Bounds on B₃¹³⁺ (isosceles triangle with apex angle 90°, R = 0.4 bohr) carried over from other molecules

Two electrons move in the continuum around fixed nuclei: B(1) and B(3) are each a distance R from B(2), at an angle of 90°, where R = 0.4. In atomic units Ĥ = h₁ + h₂ + 1/r₁₂, with h = −∇²/2 − 5/r_B(1) − 5/r_B(2) − 5/r_B(3). Energies omit the nuclear repulsion, 2·25/0.4 + 25/0.5657 ≈ 169.19. The point group is C2v, with B(1) at (0, 0.28, −0.09), B(2) at (0, 0, 0.19) and B(3) at (0, −0.28, −0.09). How well do certified results for other charges and sizes bound the energy E of its lowest singlet and triplet, with no new integral?

Bounds are rounded outwards (lower ones down, upper ones up), with L/κ and its weighted sum rounded down and the cost of missing charge up. Percentages come from the printed numbers.

Let another molecule have the certified lower bound L, and fit on some of these centres when enlarged κ times. Scaling gives κT − ΣZ/r + 1/r₁₂ ≥ L/κ with its charges Z, where T is the kinetic energy. Averaging over equivalent placings shares those charges out. From a library of solved molecules of comparable charge and size, a linear program picks some, with weights w that use no more repulsion than Ĥ has (Σw ≤ 1), and leave a share t = 1 − Σwκ ≥ 0 of T. If charges totalling z are missing once w is rounded down, they and tT are bounded like a hydrogenic atom, which costs z²/t for singlets and 5z²/(8t) for triplets. Then E is at least Σ wL/κ less that cost. Each row names a molecule, its charges and the centres that it is put on, and κ is the first two centres' distance here over that in the molecule (rounded up if irrational).

singlets of diatomics | L | κ | Z at B(1) | Z at B(2) | L/κ | w
Ne₂¹⁸⁺ (10, 10) on B(1), B(3) | −154.873 | 0.565685/0.4 ≈ 1.41422 | 10 | 0 | −109.512 | 0.237
C₂¹⁰⁺ (6, 6) on B(1), B(2) | −62.516 | 0.4/0.5 = 0.8 | 3 | 6 | −78.145 | 0.487
O₂¹⁴⁺ (8, 8) on B(1), B(2) | −109.081 | 0.4/0.4 = 1 | 4 | 8 | −109.081 | 0.259
O₂¹⁴⁺ (8, 8) on B(1), B(3) | −91.269 | 0.565685/0.6 ≈ 0.94281 | 8 | 0 | −96.806 | 0.015
weighted sum |  | 0.99791229 | 4.987 | 4.994 | −93.7151 | 0.998

With z = 2·0.013 + 0.006 and t = 0.00208771, E ≥ −93.7151 − 0.4905 = −94.2056.

singlets of up to three centres | L | κ | Z at B(1) | Z at B(2) | L/κ | w
Li₃⁷⁺ (3, 3, 3) on B(1), B(2), B(3) | −24.161 | 0.4/0.8 = 0.5 | 3 | 3 | −48.322 | 1/3
C₃¹⁶⁺ (6, 6, 6) on B(1), B(2), B(3) | −119.404 | 0.4/0.3 = 4/3 | 6 | 6 | −89.553 | 0.5625
C₃¹⁶⁺ (6, 6, 6) on B(1), B(2), B(3) | −86.689 | 0.4/0.5 = 0.8 | 6 | 6 | −108.362 | 5/48
weighted sum |  | 1 | 5 | 5 | −77.7687 | 1

No charge is missing, so E ≥ −77.7687. From above, the library's best singlet trial function for this shape, that of C₃¹⁶⁺ (6, 6, 6) on B(1), B(2), B(3), with κ = 4/3, has T ≤ 47.017, 1/r₁₂ ≤ 4.021 and Σ1/r ≥ 8.575 at B(1)/B(3) and 11.254 at B(2), so E ≤ 47.017/(4/3)² + (4.021 − 10·8.575 − 5·11.254)/(4/3) ≤ −77.052.

triplets of diatomics | L | κ | Z at B(1) | Z at B(2) | L/κ | w
Ne₂¹⁸⁺ (10, 10) on B(1), B(3) | −146.584 | 0.565685/0.4 ≈ 1.41422 | 10 | 0 | −103.651 | 0.144
BBe⁷⁺ (5, 4) on B(2), B(1) | −32.201 | 0.4/0.6 = 2/3 | 2 | 5 | −48.302 | 0.149
ON¹³⁺ (8, 7) on B(2), B(1) | −88.512 | 0.4/0.4 = 1 | 3.5 | 8 | −88.512 | 0.531
O₂¹⁴⁺ (8, 8) on B(1), B(3) | −88.981 | 0.565685/0.6 ≈ 0.94281 | 8 | 0 | −94.379 | 0.174
weighted sum |  | 149704493/150000000 | 4.9885 | 4.993 | −85.5446 | 0.998

With z = 2·0.0115 + 0.007 and t = 295507/150000000, E ≥ −85.5446 − 0.2856 = −85.8302.

triplets of up to three centres | L | κ | Z at B(1) | Z at B(2) | L/κ | w
Li₃⁷⁺ (3, 3, 3) on B(1), B(2), B(3) | −21.798 | 0.4/0.8 = 0.5 | 3 | 3 | −43.596 | 1/3
C₃¹⁶⁺ (6, 6, 6) on B(1), B(2), B(3) | −101.983 | 0.4/0.3 = 4/3 | 6 | 6 | −76.488 | 0.5625
C₃¹⁶⁺ (6, 6, 6) on B(1), B(2), B(3) | −79.939 | 0.4/0.5 = 0.8 | 6 | 6 | −99.924 | 5/48
weighted sum |  | 1 | 5 | 5 | −67.9653 | 1

No charge is missing, so E ≥ −67.9653. From above, the library's best triplet trial function for this shape, that of C₃¹⁶⁺ (6, 6, 6) on B(1), B(2), B(3), with κ = 4/3, has T ≤ 57.319, 1/r₁₂ ≤ 2.543 and Σ1/r ≥ 9.076 at B(1)/B(3) and 8.821 at B(2), so E ≤ 57.319/(4/3)² + (2.543 − 10·9.076 − 5·8.821)/(4/3) ≤ −66.999.

Solving this system directly shows the losses. In brackets is each bound's distance from the direct upper bound, relative to the ionization energy (the ion's ground energy, from a separate trial function, less this level's upper bound: −40.208 + 77.219 = 37.011 for ¹A₁, −40.208 + 67.229 = 27.021 for ³B₂):

spin | direct enclosure | direct, without electron repulsion | carried lower bounds | carried upper bound
singlet | [−77.2199216, −77.2198582] | −80.460 (8.8%) | −94.2056 (46%), −77.7687 (1.5%) | −77.052 (0.45%)
triplet | [−67.2295607, −67.2294818] | −69.279 (7.6%) | −85.8302 (69%), −67.9653 (2.7%) | −66.999 (0.85%)

The carried bounds alone put the triplet at least 9.0867 above the singlet.